Ground-state bootstrap of a soft mode with three components

On the whole of ℝ³, with ħ = 1, H = ½(p_x² + p_y² + p_z²) + V and
  V = −0.25(x² + y² + z²) − 0.5(x² + y² + z²)² + 0.1(x² + y² + z²)³.
Bound the ground energy E₀ on both sides.

Bounds, including derived ones, are rounded outwards (lower ones down, upper ones up). Widths, growth factors and percentages come from the printed numbers, and keep two significant digits.

Expanded, V = 0.1x⁶ + 0.3x⁴y² + 0.3x⁴z² + 0.3x²y⁴ + 0.6x²y²z² + 0.3x²z⁴ + 0.1y⁶ + 0.3y⁴z² + 0.3y²z⁴ + 0.1z⁶ − 0.5x⁴ − x²y² − x²z² − 0.5y⁴ − y²z² − 0.5z⁴ − 0.25x² − 0.25y² − 0.25z². The ground state is invariant under z → −z, y → −y, x → −x, (y, z) → (z, y) and (x, y) → (y, x). The partial derivatives of V are
  V_x = 0.6x⁵ + 1.2x³y² + 1.2x³z² + 0.6xy⁴ + 1.2xy²z² + 0.6xz⁴ − 2x³ − 2xy² − 2xz² − 0.5x
  V_y = 0.6x⁴y + 1.2x²y³ + 1.2x²yz² + 0.6y⁵ + 1.2y³z² + 0.6yz⁴ − 2x²y − 2y³ − 2yz² − 0.5y
  V_z = 0.6x⁴z + 1.2x²y²z + 1.2x²z³ + 0.6y⁴z + 1.2y²z³ + 0.6z⁵ − 2x²z − 2y²z − 2z³ − 0.5z
Stationarity, ⟨[H, O]⟩ = 0, gives
  O = xp_x: ⟨p_x²⟩ = 0.6⟨x⁶⟩ + 1.2⟨x⁴y²⟩ + 1.2⟨x⁴z²⟩ + 0.6⟨x²y⁴⟩ + 1.2⟨x²y²z²⟩ + 0.6⟨x²z⁴⟩ − 2⟨x⁴⟩ − 2⟨x²y²⟩ − 2⟨x²z²⟩ − 0.5⟨x²⟩
So E₀ = ⟨ε⟩, with ε = 0.4x⁶ + 1.2x⁴y² + 1.2x⁴z² + 1.2x²y⁴ + 2.4x²y²z² + 1.2x²z⁴ + 0.4y⁶ + 1.2y⁴z² + 1.2y²z⁴ + 0.4z⁶ − 1.5x⁴ − 3x²y² − 3x²z² − 1.5y⁴ − 3y²z² − 1.5z⁴ − 0.5x² − 0.5y² − 0.5z².

Every state has ⟨O†O⟩ ≥ 0, and the ground state also has ⟨O†[H, O]⟩ ≥ 0, as O cannot lower its energy. For O = ∂_x + W, with a polynomial W, these are ⟨P⟩ ≥ 0 and ⟨N⟩ ≥ 0, where
  P = xV_x + W² − W_x, N = ½V_xx − 2WV_x + 0.5|∇W|², and likewise in the other variables.

From below:
  O = ∂_x − 0.75x + 0.38x³ + 0.38xy² + 0.38xz²: P₁ = 0.7444x⁶ + 1.4888x⁴y² + 1.4888x⁴z² + 0.7444x²y⁴ + 1.4888x²y²z² + 0.7444x²z⁴ − 2.57x⁴ − 2.57x²y² − 2.57x²z² − 1.0775x² − 0.38y² − 0.38z² + 0.75
  O = ∂_y − 0.75y + 0.38x²y + 0.38y³ + 0.38yz²: P₂ = 0.7444x⁴y² + 1.4888x²y⁴ + 1.4888x²y²z² + 0.7444y⁶ + 1.4888y⁴z² + 0.7444y²z⁴ − 2.57x²y² − 2.57y⁴ − 2.57y²z² − 0.38x² − 1.0775y² − 0.38z² + 0.75
  O = ∂_z − 0.75z + 0.38x²z + 0.38y²z + 0.38z³: P₃ = 0.7444x⁴z² + 1.4888x²y²z² + 1.4888x²z⁴ + 0.7444y⁴z² + 1.4888y²z⁴ + 0.7444z⁶ − 2.57x²z² − 2.57y²z² − 2.57z⁴ − 0.38x² − 0.38y² − 1.0775z² + 0.75
  ε − 0.5P₁ − 0.5P₂ − 0.5P₃ = 0.0278x⁶ + 0.0834x⁴y² + 0.0834x⁴z² + 0.0834x²y⁴ + 0.1668x²y²z² + 0.0834x²z⁴ + 0.0278y⁶ + 0.0834y⁴z² + 0.0834y²z⁴ + 0.0278z⁶ − 0.215x⁴ − 0.43x²y² − 0.43x²z² − 0.215y⁴ − 0.43y²z² − 0.215z⁴ + 0.41875x² + 0.41875y² + 0.41875z² − 1.125
This equals −1.125 + Σ vᵀGv, where the positive pivots of G's Gaussian elimination show that it is a sum of squares:
  v = (xz², xy², x³, x), G = [0.02862, 0.0278, 0.027395, −0.1075; 0.0278, 0.02862, 0.027395, −0.1075; 0.027395, 0.027395, 0.0278, −0.1075; −0.1075, −0.1075, −0.1075, 0.41875], pivots ≈ 0.029, 0.0016, 0.0012, 0.0010
  v = (yz², y³, x²y, y), G = [0.02862, 0.027395, 0.0278, −0.1075; 0.027395, 0.0278, 0.02739, −0.1075; 0.0278, 0.02739, 0.02861, −0.1075; −0.1075, −0.1075, −0.1075, 0.41875], pivots ≈ 0.029, 0.0016, 0.0012, 0.0010
  v = (z³, y²z, x²z, z), G = [0.0278, 0.02739, 0.02739, −0.1075; 0.02739, 0.02861, 0.0278, −0.1075; 0.02739, 0.0278, 0.02861, −0.1075; −0.1075, −0.1075, −0.1075, 0.41875], pivots ≈ 0.028, 0.0016, 0.0012, 0.0010
Hence E₀ ≥ −1.125.

From above:
  O = ∂_x + 1.4x: N₄ = −1.68x⁶ − 3.36x⁴y² − 3.36x⁴z² − 1.68x²y⁴ − 3.36x²y²z² − 1.68x²z⁴ + 7.1x⁴ + 7.4x²y² + 7.4x²z² + 0.3y⁴ + 0.6y²z² + 0.3z⁴ − 1.6x² − y² − z² + 0.73
  O = ∂_y + 1.4y: N₅ = −1.68x⁴y² − 3.36x²y⁴ − 3.36x²y²z² − 1.68y⁶ − 3.36y⁴z² − 1.68y²z⁴ + 0.3x⁴ + 7.4x²y² + 0.6x²z² + 7.1y⁴ + 7.4y²z² + 0.3z⁴ − x² − 1.6y² − z² + 0.73
  O = ∂_z + 1.4z: N₆ = −1.68x⁴z² − 3.36x²y²z² − 3.36x²z⁴ − 1.68y⁴z² − 3.36y²z⁴ − 1.68z⁶ + 0.3x⁴ + 0.6x²y² + 7.4x²z² + 0.3y⁴ + 7.4y²z² + 7.1z⁴ − x² − y² − 1.6z² + 0.73
  −ε − 0.3N₄ − 0.3N₅ − 0.3N₆ = 0.104x⁶ + 0.312x⁴y² + 0.312x⁴z² + 0.312x²y⁴ + 0.624x²y²z² + 0.312x²z⁴ + 0.104y⁶ + 0.312y⁴z² + 0.312y²z⁴ + 0.104z⁶ − 0.81x⁴ − 1.62x²y² − 1.62x²z² − 0.81y⁴ − 1.62y²z² − 0.81z⁴ + 1.58x² + 1.58y² + 1.58z² − 0.657
This equals −0.657 + Σ vᵀGv:
  v = (xz², xy², x³, x), G = [0.1048, 0.104, 0.10365, −0.405; 0.104, 0.1048, 0.10365, −0.405; 0.10365, 0.10365, 0.104, −0.405; −0.405, −0.405, −0.405, 1.58], pivots ≈ 0.10, 0.0016, 0.0011, 0.0011
  v = (yz², y³, x²y, y), G = [0.1048, 0.10365, 0.104, −0.405; 0.10365, 0.104, 0.1036, −0.405; 0.104, 0.1036, 0.1047, −0.405; −0.405, −0.405, −0.405, 1.58], pivots ≈ 0.10, 0.0015, 0.0011, 9.1×10⁻⁴
  v = (z³, y²z, x²z, z), G = [0.104, 0.1036, 0.1036, −0.405; 0.1036, 0.1047, 0.104, −0.405; 0.1036, 0.104, 0.1047, −0.405; −0.405, −0.405, −0.405, 1.58], pivots ≈ 0.10, 0.0015, 0.0011, 7.2×10⁻⁴
Hence E₀ ≤ 0.657.

Give weight 1 to x, y and z and weight 3 to each momentum. Both conditions, for all O up to a total weight, and stationarity, for products of two such O, form a semidefinite program in the moments. Its least and greatest ⟨H⟩ bound E₀, and its duals are checked exactly. The width between the bounds is relative to the zero-point energy, E₀ − min V ≈ 1.74.

constraints | free moments | lower | upper | width | seconds
⟨V⟩ with position moments only | 6 | −2.7151 | none | — | 0.04
weight 3, without ⟨O†[H, O]⟩ ≥ 0 | 6 | −1.12 | none | — | 0.07
weight 3 (23 operators) | 8 | −1.12 | 0.40 | 0.87 | 0.09
weight 4 (47 operators) | 16 | −1.10 | −0.37 | 0.42 | 0.2
weight 5 (86 operators) | 26 | −0.989 | −0.939 | 0.029 | 0.4
weight 6 (150 operators) | 40 | −0.9744 | −0.9700 | 0.0025 | 1
weight 7 (249 operators) | 61 | −0.9720155 | −0.9720045 | 6.3×10⁻⁶ | 3
weight 8 (393 operators) | 88 | −0.97200810 | −0.97200803 | 4.0×10⁻⁸ | 9

Trial states give E₀ ≤ −0.66 (Hartree product) and E₀ ≤ −0.971984 (34 oscillator states a variable). The bootstrap's upper bound passes the first at weight 5.

With constraints left out at weight 6, each bound's distance from the opposite end of the best interval, [−0.97200810, −0.97200803], grows by the factor in brackets:

restriction | lower | upper
momenta appear in no product | −1.005 (×14) | 0.29 (×630)
no product of two momenta | −0.9747 (×1.1) | −0.952 (×10)
no O above weight 3 mixes three variables | −0.9808 (×3.7) | −0.891 (×40)
⟨O†O⟩ only without momenta | −1.79 (×340) | −0.67 (×150)
⟨O†O⟩ only to weight 5 | −0.9747 (×1.1) | −0.949 (×11)

The same constraints bound other means. The further columns are uncertified.

mean of | certified at weight 6 | a loose optimum at weight 3, without ⟨O†[H, O]⟩ ≥ 0 | Hartree product state
x² | [0.9160, 0.9229] | 0.75 | 0.77
x²y² | [0.6208, 0.6257] | 0.56 | 0.60
x⁴ | [1.862, 1.877] | 1.69 | 1.27
p_x² | [0.5182, 0.5268] | 0.33 | 0.47

The covariance of x² and y² is in [−0.231, −0.213], so they are anticorrelated. The variance of x is at least 0.916, so the dipole sum rule makes its polarizability at least 4 × 0.916² ≥ 3.356. A Gaussian with variances 0.58, 0.58 and 0.58 gives E₀ ≤ −0.262, above the best upper bound by 41% of the zero-point energy.